Lower bounds from smaller clusters, for a negative biexciton with hole masses 3 and 1 and electron masses 2, 2 and 1.5 in a plane

Five point charges move in a continuous plane, with H = Σ pᵢ²/2mᵢ + Σᵢ<ⱼ qᵢqⱼ/rᵢⱼ and ħ = 1. Particles 1 to 5 have charges +1, −1, −1, −1, +1 and masses 3, 2, 2, 1.5, 1. E is the bottom of the spectrum, at zero total momentum, with identical particles symmetric in space. Labels such as 12 name groups of particles. Bound E by splitting H.

Bounds are rounded outwards (lower ones down, upper ones up). Gaps, and percentages of them, come from the printed numbers.

If H is split into pieces, E is at least the sum of their ground energies. An attraction −g/r with kinetic energy νk²/2, where the momentum k is conjugate to the separation, has the ground energy −2g²/ν. An isolated pair has ν = 1/mᵢ + 1/mⱼ:
attracting pairs | g | ν | energy alone
12, 13 | 1 | 5/6 | −2.4
14 | 1 | 1 | −2
25, 35 | 1 | 1.5 | −4/3
45 | 1 | 5/3 | −1.2

Drop the repulsions (15, 23, 24, 34) and divide each particle's kinetic energy equally among its attractions. Rounded down, the pairs get ν₁₂ = ν₁₃ = 0.3611; ν₁₄ = 4/9; ν₂₅ = ν₃₅ = 7/12; ν₄₅ = 2/3, so E ≥ −2[2 × 1/0.3611 + 1/(4/9) + 2 × 1/(7/12) + 1/(2/3)] ≥ −25.435. Better, particle 1 gives 0.4 to 12, 0.4 to 13 and 0.2 to 14; 2 gives 0.73 to 12 and 0.27 to 25; 3 gives 0.73 to 13 and 0.27 to 35; 4 gives 0.65 to 14 and 0.35 to 45; 5 gives 0.37 to 25, 0.37 to 35 and 0.26 to 45. Then ν₁₂ = ν₁₃ = 0.4983; ν₁₄ = 0.5; ν₂₅ = ν₃₅ = 0.505; ν₄₅ = 0.4933, and E ≥ −2[2 × 1/0.4983 + 1/0.5 + 2 × 1/0.505 + 1/0.4933] ≥ −24.003.

At zero total momentum p₁ can be eliminated, and any combination Σcₙpₙ with cⱼ − cᵢ = 1 (and c₁ = 0) is conjugate to the separation of i and j. A semidefinite program picks
k₁₂ = p₂ + 0.273p₃ + 0.281p₄ + 0.442p₅, ν₁₂ = 0.638
k₁₃ = 0.273p₂ + p₃ + 0.281p₄ + 0.442p₅, ν₁₃ = 0.638
k₁₄ = 0.223p₂ + 0.223p₃ + p₄ + 0.37p₅, ν₁₄ = 0.716
k₂₅ = −0.343p₂ + 0.103p₃ + 0.114p₄ + 0.657p₅, ν₂₅ = 0.815
k₃₅ = 0.103p₂ − 0.343p₃ + 0.114p₄ + 0.657p₅, ν₃₅ = 0.815
k₄₅ = 0.087p₂ + 0.087p₃ − 0.431p₄ + 0.569p₅, ν₄₅ = 0.866
To three decimals, Σνk² is 0.832p₂² + 0.832p₃² + 0.999p₄² + 1.331p₅² + 0.666p₂·p₃ + 0.666p₂·p₄ + 0.665p₂·p₅ + 0.666p₃·p₄ + 0.665p₃·p₅ + 0.666p₄·p₅, and twice the kinetic energy is 0.833p₂² + 0.833p₃² + p₄² + 1.333p₅² + 0.667p₂·p₃ + 0.667p₂·p₄ + 0.667p₂·p₅ + 0.667p₃·p₄ + 0.667p₃·p₅ + 0.667p₄·p₅. Unrounded, the latter minus the former is positive semidefinite. So E ≥ −2[2 × 1/0.638 + 1/0.716 + 2 × 1/0.815 + 1/0.866] ≥ −16.281.

A triple can also keep part of a repulsion. Each takes a positive part of the kinetic form, which fixes its three ν (rounded here, with their shares of the isolated values; the rest of each is spent in triples that lack that pair). Its energy is at least inf (hφ)/φ for its Hamiltonian h and any φ > 0 (Barta). Here log φ is a polynomial of 255 terms in compactified distances, and Bernstein expansions verify the infimum. With optimized shares:
123: potential −0.41/r₁₂ − 0.41/r₁₃ + 0.54/r₂₃, with ν₁₂ = 0.3051 (37%), ν₁₃ = 0.3051 (37%), ν₂₃ = 0.1000 (10%). Its pair 12 alone would have −1.102, and the triple is above −1.1166.
124 (and likewise 134): potential −0.36/r₁₂ − 0.405/r₁₄ + 0.5/r₂₄, with ν₁₂ = 0.2719 (33%), ν₁₄ = 0.3442 (34%), ν₂₄ = 0.1217 (10%). Its pair 14 alone would have −0.9531, and the triple is above −0.9688.
125 (and likewise 135): potential −0.23/r₁₂ − 0.33/r₂₅ + 0.36/r₁₅, with ν₁₂ = 0.2040 (24%), ν₂₅ = 0.3712 (25%), ν₁₅ = 0.0454 (3.4%). Its pair 25 alone would have −0.5867, and the triple is above −0.5937.
145: potential −0.19/r₁₄ − 0.24/r₄₅ + 0.28/r₁₅, with ν₁₄ = 0.2091 (21%), ν₄₅ = 0.3041 (18%), ν₁₅ = 0.0197 (1.5%). Its pair 45 alone would have −0.3788, and the triple is above −0.3934.
235: potential −0.33/r₂₅ − 0.33/r₃₅ + 0.46/r₂₃, with ν₂₅ = 0.3818 (25%), ν₃₅ = 0.3818 (25%), ν₂₃ = 0.0210 (2.1%). Its pair 25 alone would have −0.5705, and the triple is above −0.5869.
245 (and likewise 345): potential −0.34/r₂₅ − 0.38/r₄₅ + 0.5/r₂₄, with ν₂₅ = 0.3841 (26%), ν₄₅ = 0.4637 (28%), ν₂₄ = 0.0336 (2.9%). Its pair 45 alone would have −0.6228, and the triple is above −0.6292.
So E ≥ −1.1166 − 2 × 0.9688 − 2 × 0.5937 − 0.3934 − 0.5869 − 2 × 0.6292 ≥ −6.481.

From above, 300 correlated Gaussians give E ≤ −4.384, in ball arithmetic. Relative to that energy:
pieces | E ≥ | gap | seconds
pairs, equal shares | −25.435 | 480% | –
pairs, tuned shares | −24.003 | 448% | –
pairs, mixed momenta | −16.281 | 271% | 0.04
triples | −6.481 | 48% | 280
Thus −6.481 ≤ E ≤ −4.384, from the row for triples. Triples close 82% of the gap that pairs leave.

The rest is uncertified. The triples' own trial energies add up to −6.401, so up to about 3.8% of their gap comes from bounding them, and the rest from the splitting. With the repulsions dropped, the best triples would give about −15.6. In the Gaussian state the repulsion is 1.52 (15), 1.44 (23) and 2.34 (24, 34), or 45% of the pairs' gap of 11.897. Each triple's mean in that state exceeds its bound. The last column is the loss, relative to |E|, of the best splitting without that triple and its copies.
triple | mean | excess, over all copies | loss without it
123 | −0.9301 | 0.1865 | 17%
124 (×2) | −0.7440 | 0.4496 | 25%
125 (×2) | −0.3951 | 0.3972 | 22%
145 | −0.1649 | 0.2285 | 3.8%
235 | −0.2774 | 0.3095 | 9.7%
245 (×2) | −0.3669 | 0.5246 | 24%

The relaxations' optimal ⟨1/r⟩, beside the Gaussian state's:
pairs | coupling | pairs' optimum | triples' optimum | Gaussians
12, 13 | −1 | 6.27 | 3.3 | 3.13
14 | −1 | 5.59 | 2.8 | 2.02
15 | +1 | dropped | 1.0 | 1.52
23 | +1 | dropped | 0.92 | 1.44
24, 34 | +1 | dropped | 0.84 | 1.17
25, 35 | −1 | 4.91 | 2.4 | 2.01
45 | −1 | 4.62 | 2.2 | 1.78